Three-index conditions on a few orbitals: NaAlH with Na–Al at 4.3 Å, (3e, 7o)

The model geometry is Cs, with these bond lengths in Å: Na–Al 3.00; Al–H 1.64. Angle: H–Al–Na 124°. From there Na–Al is set to 4.3 Å, the pieces moving rigidly. H is the Coulomb Hamiltonian of 3 electrons in the 7 natural orbitals of a ²A′ CASSCF/cc-pVDZ solution, with 11 inner orbitals (9 a′, 2 a″) kept full. This finite model is defined by its integrals in double precision, and its lower bounds say nothing about the continuum.

Orbitals (Cs labels; main atomic weights; outer means beyond the valence shells):
1 (a′): on Al; Al 3s 71%, Al 3p 24%
2 (a′): Na 3s
3 (a″): Al 3pπ
4 (a′): Al 3p
5 (a′): partly outer
6 (a′): partly outer Al s
7 (a″): partly outer

The determinant Φ with occupations |2100000⟩ and unpaired spins up lies at −404.3067 hartree. E is H's lowest doublet eigenvalue, in millihartree (mEh) from there, and −E will be called the correlation energy. On which orbitals must T1 and T2′ be imposed to mend the DQG lower bound?

Energy bounds are rounded outwards (lower ones down, upper ones up). The gaps and percentages that follow come from the printed numbers, and are rounded up where marked ≤.

⟨H⟩ is linear in the one- and two-electron density matrices (the moments), so its minimum under conditions that every state obeys is a lower bound, here certified in interval arithmetic. The minimizing moments are called the optimum. With annihilators a, occupations n = a†a and their total N, ⟨B†B⟩ ≥ 0 for any linear combination B of monomials aa (D), a†a† (Q) or a†a (G). For aaa (T1) or a†aa (T2), the three-electron terms cancel in ⟨B†B + BB†⟩ ≥ 0. T2′ is ⟨B†B + CC†⟩ ≥ 0, where C is of type a†aa and B adds single annihilators to it. With S_z = S = 1/2, the sum rules are ⟨X(N↑ − 2)⟩ = ⟨X(N↓ − 1)⟩ = ⟨XS₊⟩ = 0 for X = 1 or a†a.

Full CI (60 ²A′ functions) gives a state Ψ with the leading weights |2100000⟩ 0.933, |0120000⟩ 0.028, |0102000⟩ 0.025, |0100200⟩ 0.0053, |0100020⟩ 0.0019, |0201000⟩ 0.0019 and occupations 1.870, 0.999, 0.058, 0.056, 0.011, 0.004, 0.001. Ψ proves E ≤ −37.2008 and is numerically exact, so a lower bound's gap to that is its own slack. DQG gives E ≥ −37.2625 in 1.2 s, a gap of 0.0617 mEh, or 0.17% of the correlation energy.

Restricted to k orbitals, T1 and T2′ are matrices with one row for each operator, or C(2k,3) + 2k C(2k,2) + 2k rows. The DQG optimum, with (uncertified) occupations 1.870, 0.999, 0.058, 0.056, 0.011, 0.005, 0.002, violates them by over 10⁻⁵ on 0 of the 21 pairs, 7 of the 35 triples and 23 of the 35 quadruples of orbitals. An eigenvalue is the least value of a condition's mean square over B with coefficients of norm 1. Each line below adds the conditions on one of the most violated sets to DQG, or on all sets of a size at once, as separate matrices.
orbitals | rows | lowest eigenvalue | E ≥ | DQG gap closed
{1,3,7} | 116 | −0.00017 | −37.2493 | 21%
{2,4,6} | 116 | −0.00012 | −37.2601 | 3.9%
{1,2,6} | 116 | −0.00011 | −37.2603 | 3.6%
{1,2,3,7} | 288 | −0.00031 | −37.2224 | 65%
{1,3,4,7} | 288 | −0.00019 | −37.2450 | 28%
{1,3,6,7} | 288 | −0.00018 | −37.2470 | 25%
{1,3,5,7} | 288 | −0.00018 | −37.2482 | 23%
all pairs | 672 | – | −37.2625 | 0%
all triples | 4060 | – | −37.2462 | 26%

Now grow the best of those quadruples, 1 [on Al], 2 [Na 3s], 3 [Al 3pπ] and 7 [partly outer], by adding each time the orbital that exposes the lowest eigenvalue. The DQG optimum violates T2′ on the set. Take B₁ = a†₇↓a₇↑a₁↑ and B₂ = a†₇↓a₃↑a₁↑ (braces are anticommutators).
rounded mean of | Ψ | DQG
{B₁†, B₁} = n₁↑n₇↑(1−n₇↓) + (1−n₁↑)(1−n₇↑)n₇↓ = n₇↓ + n₁↑n₇↑ − n₁↑n₇↓ − n₇↑n₇↓ | 0.00060 | 0.00059
{B₂†, B₂} = n₁↑n₃↑(1−n₇↓) + (1−n₁↑)(1−n₃↑)n₇↓ | 0.00067 | 0.00059
{B₁†, B₂} = [n₁↑(1−n₇↓) − (1−n₁↑)n₇↓]a†₇↑a₃↑ = (n₁↑ − n₇↓)a†₇↑a₃↑ | 0.00062 | 0.00075
In the last column the cross term's size exceeds the Cauchy–Schwarz limit √(0.00059×0.00059) = 0.00059. For B = B₁ − B₂, ⟨B†B + BB†⟩ = 0.00059 + 0.00059 − 2×0.00075 = −0.00032, against 0.00003 in Ψ. With 288 rows on {1,2,3,7} (1.0 s), E ≥ −37.2224: 65% of the DQG gap is closed.

Adding orbital 4, 5 or 6 would expose an eigenvalue of −0.00012, −0.00005 or −0.00004, so 4 [Al 3p] is next. The previous optimum violates T2′ on the enlarged set. Take B₁ = a†₇↓a₃↑a₁↑, B₂ = a†₇↓a₇↑a₁↑, B₃ = a†₇↓a₄↑a₃↑ and B₄ = a†₇↓a₇↑a₄↑.
rounded mean of | Ψ | optimum
{B₁†, B₁} = n₁↑n₃↑(1−n₇↓) + (1−n₁↑)(1−n₃↑)n₇↓ = n₇↓ + n₁↑n₃↑ − n₁↑n₇↓ − n₃↑n₇↓ | 0.000672 | 0.000677
{B₂†, B₂} = n₁↑n₇↑(1−n₇↓) + (1−n₁↑)(1−n₇↑)n₇↓ | 0.000604 | 0.000623
{B₃†, B₃} = n₃↑n₄↑(1−n₇↓) + (1−n₃↑)(1−n₄↑)n₇↓ | 0.000212 | 0.000207
{B₄†, B₄} = n₄↑n₇↑(1−n₇↓) + (1−n₄↑)(1−n₇↑)n₇↓ | 0.000132 | 0.000143
{B₁†, B₂} = [n₁↑(1−n₇↓) − (1−n₁↑)n₇↓]a†₃↑a₇↑ = (n₁↑ − n₇↓)a†₃↑a₇↑ | 0.000620 | 0.000621
{B₁†, B₃} = −[n₃↑(1−n₇↓) − (1−n₃↑)n₇↓]a†₁↑a₄↑ = −(n₃↑ − n₇↓)a†₁↑a₄↑ | −0.000012 | 0.000023
{B₁†, B₄} = [(1−n₇↓) + n₇↓]a†₁↑a†₃↑a₇↑a₄↑ = a†₁↑a†₃↑a₇↑a₄↑ | 0.000044 | 0.000064
{B₂†, B₃} = [(1−n₇↓) + n₇↓]a†₁↑a†₇↑a₄↑a₃↑ = a†₁↑a†₇↑a₄↑a₃↑ | −0.000043 | −0.000073
{B₂†, B₄} = [n₇↑(1−n₇↓) − (1−n₇↑)n₇↓]a†₁↑a₄↑ = (n₇↑ − n₇↓)a†₁↑a₄↑ | 0.000069 | 0.000074
{B₃†, B₄} = −[n₄↑(1−n₇↓) − (1−n₄↑)n₇↓]a†₃↑a₇↑ = −(n₄↑ − n₇↓)a†₃↑a₇↑ | −0.000155 | −0.000170
For B = B₁ − B₂ − B₃ − B₄, the last column gives ⟨B†B + BB†⟩ = 0.000677 + 0.000623 + 0.000207 + 0.000143 − 2×0.000621 − 2×0.000023 − 2×0.000064 − 2×0.000073 + 2×0.000074 − 2×0.000170 = −0.000104, against 0.000058 in Ψ. With 580 rows on {1,2,3,4,7} (1.7 s), E ≥ −37.2155: 76% of the DQG gap is closed.

Adding orbital 5 or 6 would expose an eigenvalue of −0.00008 or −0.00006, so 5 [partly outer] is next. The previous optimum violates T2′ on the enlarged set. Take B₁ = a†₁↓a₄↑a₂↑, B₂ = a†₂↓a₄↑a₂↑, B₃ = a†₄↓a₄↑a₂↑ and B₄ = a†₄↓a₅↑a₄↑.
rounded mean of | Ψ | optimum
{B₁†, B₁} = (1−n₁↓)n₂↑n₄↑ + n₁↓(1−n₂↑)(1−n₄↑) = n₁↓ − n₁↓n₂↑ − n₁↓n₄↑ + n₂↑n₄↑ | 0.027354 | 0.027374
{B₂†, B₂} = n₂↑(1−n₂↓)n₄↑ + (1−n₂↑)n₂↓(1−n₄↑) | 0.025508 | 0.025486
{B₃†, B₃} = n₂↑n₄↑(1−n₄↓) + (1−n₂↑)(1−n₄↑)n₄↓ | 0.002169 | 0.002146
{B₄†, B₄} = n₄↑(1−n₄↓)n₅↑ + (1−n₄↑)n₄↓(1−n₅↑) | 0.000348 | 0.000358
{B₁†, B₂} = −[n₂↑n₄↑ − (1−n₂↑)(1−n₄↑)]a†₂↓a₁↓ = (1 − n₂↑ − n₄↑)a†₂↓a₁↓ | 0.000669 | 0.000646
{B₁†, B₃} = −[n₂↑n₄↑ − (1−n₂↑)(1−n₄↑)]a†₄↓a₁↓ = (1 − n₂↑ − n₄↑)a†₄↓a₁↓ | 0.002474 | 0.002463
{B₁†, B₄} = −[n₄↑ + (1−n₄↑)]a†₂↑a†₄↓a₅↑a₁↓ = −a†₂↑a†₄↓a₅↑a₁↓ | 0.001566 | 0.001593
{B₂†, B₃} = −[n₂↑n₄↑ − (1−n₂↑)(1−n₄↑)]a†₄↓a₂↓ = (1 − n₂↑ − n₄↑)a†₄↓a₂↓ | −0.006893 | −0.006897
{B₂†, B₄} = −[n₄↑ + (1−n₄↑)]a†₂↑a†₄↓a₅↑a₂↓ = −a†₂↑a†₄↓a₅↑a₂↓ | 0.000116 | 0.000122
{B₃†, B₄} = −[n₄↑(1−n₄↓) − (1−n₄↑)n₄↓]a†₂↑a₅↑ = −(n₄↑ − n₄↓)a†₂↑a₅↑ | 0.000216 | 0.000253
For B = B₁ − 3B₂ − 11B₃ + 5B₄, the last column gives ⟨B†B + BB†⟩ = 0.027374 + 9×0.025486 + 121×0.002146 + 25×0.000358 − 6×0.000646 − 22×0.002463 + 10×0.001593 − 66×0.006897 − 30×0.000122 − 110×0.000253 = −0.003460, against 0.003115 in Ψ. With 1,024 rows on {1,2,3,4,5,7} (3.8 s), E ≥ −37.2072: 90% of the DQG gap is closed.

Orbital 6 [partly outer Al s] comes last. The previous optimum violates T2′ on the enlarged set. Take B₁ = a†₁↓a₆↑a₄↑, B₂ = a†₂↓a₆↑a₂↑ and B₃ = a†₆↓a₆↑a₂↑.
rounded mean of | Ψ | optimum
{B₁†, B₁} = (1−n₁↓)n₄↑n₆↑ + n₁↓(1−n₄↑)(1−n₆↑) = n₁↓ − n₁↓n₄↑ − n₁↓n₆↑ + n₄↑n₆↑ | 0.933069 | 0.933050
{B₂†, B₂} = n₂↑(1−n₂↓)n₆↑ + (1−n₂↑)n₂↓(1−n₆↑) | 0.002859 | 0.002829
{B₃†, B₃} = n₂↑n₆↑(1−n₆↓) + (1−n₂↑)(1−n₆↑)n₆↓ | 0.000322 | 0.000302
{B₁†, B₂} = −[n₆↑ + (1−n₆↑)]a†₂↓a†₄↑a₂↑a₁↓ = −a†₂↓a†₄↑a₂↑a₁↓ | 0.029833 | 0.029674
{B₁†, B₃} = [n₆↑ + (1−n₆↑)]a†₄↑a†₆↓a₂↑a₁↓ = a†₄↑a†₆↓a₂↑a₁↓ | 0.014117 | 0.014287
{B₂†, B₃} = −[n₂↑n₆↑ − (1−n₂↑)(1−n₆↑)]a†₆↓a₂↓ = (1 − n₂↑ − n₆↑)a†₆↓a₂↓ | 0.000015 | 0.000023
For B = B₁ − 9B₂ − 40B₃, the last column gives ⟨B†B + BB†⟩ = 0.933050 + 81×0.002829 + 1600×0.000302 − 18×0.029674 − 80×0.014287 + 720×0.000023 = −0.015133, against 0.024294 in Ψ. With 1,652 rows on {1,2,3,4,5,6,7} (8.6 s), E ≥ −37.2009: 99.8% of the DQG gap is closed, and 0.0001 mEh (≤ 0.00027% of the correlation energy) is left.

So 4 of the 7 orbitals, with 17% of the rows, bring 65% of what all 7 gain.